Hydrogen in a spherical cavity with a harmonic potential: hypervirial bounds

In atomic units, H = −½∇² − 1/r + 0.125r² acts in the 3D continuum region r < 3, with ψ = 0 at r = 3. Use moments of the density to locate E, the lowest level with ℓ = 1, and its force on the wall at r = R = 3, meaning −∂E/∂R at fixed potential. Levels are counted within that sector.

Bounds, including intermediate ones, are rounded outwards (lower ones down, upper ones up), and the e at which the search starts is rounded down. Gaps come from the printed numbers.

With r = 3x and e = 18E, u = r × (radial function) obeys −u″ + Qu = eu, where Q = 2/x² − 6/x + (81/4)x². Let ∫u² dx = 1 and w = u′(1)². For g(0) = 0, the commutator with g∂ + ∂g gives ⟨Dg⟩ = g(1)w, where Dg = ½g‴ + 2(e − Q)g′ − Q′g. So
  g = x: w = 2e + 6⟨1/x⟩ − 81⟨x²⟩
  g = x²: w = 4e⟨x⟩ − 4⟨1/x⟩ + 18 − (243/2)⟨x³⟩
  g = x³: w = 6e⟨x²⟩ − 5 + 30⟨x⟩ − 162⟨x⁴⟩
  g = x⁴: w = 8e⟨x³⟩ + 42⟨x²⟩ − (405/2)⟨x⁵⟩
  g = x⁵: w = 10e⟨x⁴⟩ + 14⟨x²⟩ + 54⟨x³⟩ − 243⟨x⁶⟩
  g = x⁶: w = 12e⟨x⁵⟩ + 40⟨x³⟩ + 66⟨x⁴⟩ − (567/2)⟨x⁷⟩
  g = x⁷: w = 14e⟨x⁶⟩ + 81⟨x⁴⟩ + 78⟨x⁵⟩ − 324⟨x⁸⟩
  g = x⁸: w = 16e⟨x⁷⟩ + 140⟨x⁵⟩ + 90⟨x⁶⟩ − (729/2)⟨x⁹⟩
If Dg > 0 inside and g(1) ≤ 0, the two sides have opposite signs, so no level has that e. Dg is linear in e, so checking two energies excludes all between. The windows below are placed knowing the levels, from local-energy bounds.

The term 0.125r² is at least 0. Removing the wall at r = 3 lowers every level, to the Coulomb level n = 1 + 1 = 2, so E ≥ −1²/(2·2²) = −0.1250. The search therefore starts at e = −3.

g = x − 2x² + x³ has g(1) = 0 and
  x·Dg = e(2x − 8x² + 6x³) + 14 − 41x + 30x² − 81x³ + 243x⁴ − 162x⁵.
At e = −3 that is 14 − 47x + 54x² − 99x³ + 243x⁴ − 162x⁵, which stays above 1.6 on 0 < x < 1, coming closest near x = 0.47.
At e = 2 that is 14 − 37x + 14x² − 69x³ + 243x⁴ − 162x⁵, which stays above 0.44 on 0 < x < 1, coming closest near x = 0.53.
This excludes −3 ≤ e ≤ 2.

g = 5x − 20x² + 22x³ − 8x⁴ has g(1) = −1 and
  x·Dg = e(10x − 80x² + 132x³ − 64x⁴) + 110 − 470x + 660x² − 741x³ + 2430x⁴ − 3564x⁵ + 1620x⁶.
At e = 2 that is 110 − 450x + 500x² − 477x³ + 2302x⁴ − 3564x⁵ + 1620x⁶, which stays above 7.3 on 0 < x < 1, coming closest near x = 0.45.
At e = 5 that is 110 − 420x + 260x² − 81x³ + 2110x⁴ − 3564x⁵ + 1620x⁶, which stays above 0.3 on 0 < x < 1, coming closest near x = 0.47.
This excludes 2 ≤ e ≤ 5.

g = x + x² − 19x³ + 40x⁴ − 33x⁵ + 10x⁶ has g(1) = 0 and
  x·Dg = e(2x + 4x² − 114x³ + 320x⁴ − 330x⁵ + 120x⁶) + 2 + 113x − 570x² + 1137x³ − (3007/2)x⁴ + 3738x⁵ − 8100x⁶ + 8019x⁷ − 2835x⁸.
At e = 5 that is 2 + 123x − 550x² + 567x³ + (193/2)x⁴ + 2088x⁵ − 7500x⁶ + 8019x⁷ − 2835x⁸, which stays above 1.7 on 0 < x < 1, coming closest near x = 0.71.
At e = 8 that is 2 + 129x − 538x² + 225x³ + (2113/2)x⁴ + 1098x⁵ − 7140x⁶ + 8019x⁷ − 2835x⁸, which stays above 0.27 on 0 < x < 1, coming closest near x = 0.56.
This excludes 5 ≤ e ≤ 8.

g = 3x + 4x² − 363x³ + 1887x⁴ − 4011x⁵ + 4229x⁶ − 2204x⁷ + 455x⁸ has g(1) = 0 and
  x·Dg = e(6x + 16x² − 2178x³ + 15096x⁴ − 40110x⁵ + 50748x⁶ − 30856x⁷ + 7280x⁸) + 2 + 1887x − 10890x² + 22857x³ − 47920x⁴ + 159396x⁵ − (980659/2)x⁶ + 1015623x⁷ − (2397843/2)x⁸ + 714096x⁹ − (331695/2)x¹⁰.
At e = 26 that is 2 + 2043x − 10474x² − 33771x³ + 344576x⁴ − 883464x⁵ + (1658237/2)x⁶ + 213367x⁷ − (2019283/2)x⁸ + 714096x⁹ − (331695/2)x¹⁰, which stays above 1.1 on 0 < x < 1, coming closest near x = 0.32.
At e = 29 that is 2 + 2061x − 10426x² − 40305x³ + 389864x⁴ − 1003794x⁵ + (1962725/2)x⁶ + 120799x⁷ − (1975603/2)x⁸ + 714096x⁹ − (331695/2)x¹⁰, which stays above 0.87 on 0 < x < 1, coming closest near x = 0.72.
This excludes 26 ≤ e ≤ 29.

Local-energy bounds show that the lowest level is the only one between e = 8 and 26, with the next Δ ≈ 37.2 higher. For each degree of g, linear programs extend chains of excluded windows inwards from those two values until the steps become small, each aimed part of the way to the known level and checked exactly. On what is left, any g with g(1) = 1 puts w between the extremes of Dg.
degree | new windows | e ≥ | e ≤ | gap/Δ | w ≥ | w ≤ | seconds
4 | 0 | 8 | 26 | 0.48 | 0 | 39 | 0.06
6 | 3 | 10 | 26 | 0.43 | 10 | 38 | 0.1
8 | 12 | 14.5 | 16.6 | 0.056 | 17.4 | 20.8 | 0.3
10 | 11 | 15.10 | 15.23 | 0.0035 | 18.45 | 18.65 | 0.3
12 | 13 | 15.155 | 15.168 | 3.5e-4 | 18.535 | 18.557 | 0.5
14 | 19 | 15.16111 | 15.16210 | 2.7e-5 | 18.5450 | 18.5466 | 0.9
The best of these give 0.842283 ≤ E ≤ 0.842339, and the force w/(2R³) = w/54 lies between 0.343425 and 0.343456.

The eigenfunction has e ≈ 15.16, ⟨1/x⟩ ≈ 2.1417, ⟨x⟩ ≈ 0.52706 and ⟨x²⟩ ≈ 0.30404 (uncertified), so the first relation reads w ≈ 30.32 + 12.85 − 24.63 ≈ 18.5.